The Jordan–Wigner solution of a cluster–Ising model in a field on an open chain of four sites

Each site has a spin ½ with Pauli matrices X, Y, Z, and a string is a product of these. Enclose the lowest eigenvalue E₀ of
  (a) H = −3X₁Z₂X₃ − X₂Z₃X₄ − X₁X₂ + 2X₂X₃ − 2X₃X₄ − 3Z₁ − 2Z₂ − Z₃ − 3Z₄
  (b) H = −2X₁Z₂X₃ − 2X₂Z₃X₄ − 3X₁X₂ − 3X₂X₃ − 3X₃X₄ − 2Z₁ − 2Z₂ − 2Z₃ − 2Z₄
  (c) H = X₁Z₂X₃ + X₂Z₃X₄ − X₁X₂ − 3X₂X₃ − X₃X₄ − 3Z₁ − 3Z₂ − 3Z₃ − 3Z₄
  (d) H = −3X₁Z₂X₃ − 3X₂Z₃X₄ − 2X₁X₂ − 2X₂X₃ − 2X₃X₄ − Z₁ − Z₂ − Z₃ − Z₄

Bounds, including intermediate ones, are rounded outwards (lower ones down, upper ones up). Percentages come from the rounded numbers as printed.

(a) Let aⱼ = Z₁⋯Zⱼ₋₁Xⱼ and bⱼ = Z₁⋯Zⱼ₋₁Yⱼ, which all anticommute and square to 1. Then X₁Z₂X₃ = ia₃b₁, X₂Z₃X₄ = ia₄b₂, X₁X₂ = ia₂b₁, X₂X₃ = ia₃b₂, X₃X₄ = ia₄b₃, Z₁ = −ia₁b₁, Z₂ = −ia₂b₂, Z₃ = −ia₃b₃, Z₄ = −ia₄b₄. So H = Σ Mⱼₖ iaⱼbₖ. Rotating the a's and the b's separately makes M diagonal, so the levels are Σ ±ε over its singular values ε.

Here M = [[3, 0, 0, 0], [−1, 2, 0, 0], [−3, 2, 1, 0], [0, −1, −2, 3]] and MMᵀ = [[9, −3, −9, 0], [−3, 5, 7, −2], [−9, 7, 14, −4], [0, −2, −4, 14]], with characteristic polynomial x⁴ − 42x³ + 474x² − 1260x + 324. Its roots x = ε² give
  0.53 < ε < 0.54, where it goes from about 6.5 to −4.1
  1.84 < ε < 1.85, where it goes from about −7.2 to 17
  3.63 < ε < 3.64, where it goes from about 77 to −32
  5 < ε < 5.01, where it goes from about −551 to 79
The lowest level is at least −0.54 − 1.85 − 3.64 − 5.01 = −11.04 and at most −11.000.

So −11.040 ≤ E₀ ≤ −11.000, and the gap 2ε to the next level is at least 1.06. The term-by-term bound, −18, is 63% deeper than this lower bound.

(b) Here M = [[2, 0, 0, 0], [−3, 2, 0, 0], [−2, −3, 2, 0], [0, −2, −3, 2]] and MMᵀ = [[4, −6, −4, 0], [−6, 13, 0, −4], [−4, 0, 17, 0], [0, −4, 0, 17]], with characteristic polynomial x⁴ − 51x³ + 851x² − 4641x + 256 = (x² − 18x + 1)(x² − 33x + 256). Its roots x = ε² give
  ε² = 9 − 4√5, so 0.236 < ε < 0.237
  ε² = 9 + 4√5, so 4.236 < ε < 4.237
  ε² = 33/2 − √65/2, so 3.531 < ε < 3.532
  ε² = 33/2 + √65/2, so 4.531 < ε < 4.532
The lowest level is at least −0.237 − 3.532 − 4.237 − 4.532 = −12.538 and at most −12.534.

So −12.538 ≤ E₀ ≤ −12.534, and the gap 2ε to the next level is at least 0.472. The term-by-term bound, −21, is 67% deeper than this lower bound.

(c) Here M = [[3, 0, 0, 0], [−1, 3, 0, 0], [1, −3, 3, 0], [0, 1, −1, 3]] and MMᵀ = [[9, −3, 3, 0], [−3, 10, −10, 3], [3, −10, 19, −6], [0, 3, −6, 11]], with characteristic polynomial x⁴ − 49x³ + 706x² − 3816x + 6561. Its roots x = ε² give
  1.82 < ε < 1.83, where it goes from about 6.7 to −15
  2.61 < ε < 2.62, where it goes from about −8.4 to 4.4
  3.16 < ε < 3.17, where it goes from about 6.7 to −19
  5.36 < ε < 5.37, where it goes from about −1020 to 98
The lowest level is at least −1.83 − 2.62 − 3.17 − 5.37 = −12.99 and at most −12.950.

So −12.990 ≤ E₀ ≤ −12.950, and the gap 2ε to the next level is at least 3.64. The term-by-term bound, −19, is 46% deeper than this lower bound.

(d) Here M = [[1, 0, 0, 0], [−2, 1, 0, 0], [−3, −2, 1, 0], [0, −3, −2, 1]] and MMᵀ = [[1, −2, −3, 0], [−2, 5, 4, −3], [−3, 4, 14, 4], [0, −3, 4, 14]], with characteristic polynomial x⁴ − 34x³ + 315x² − 514x + 1. Its roots x = ε² give
  0.04 < ε < 0.05, where it goes from about 0.18 to −0.28
  1.43 < ε < 1.44, where it goes from about −6.1 to 5.0
  3.68 < ε < 3.69, where it goes from about 1.0 to −54
  4.28 < ε < 4.29, where it goes from about −107 to 16
The lowest level is at least −0.05 − 1.44 − 3.69 − 4.29 = −9.47 and at most −9.430.

So −9.470 ≤ E₀ ≤ −9.430, and the gap 2ε to the next level is at least 0.08. The term-by-term bound, −16, is 69% deeper than this lower bound.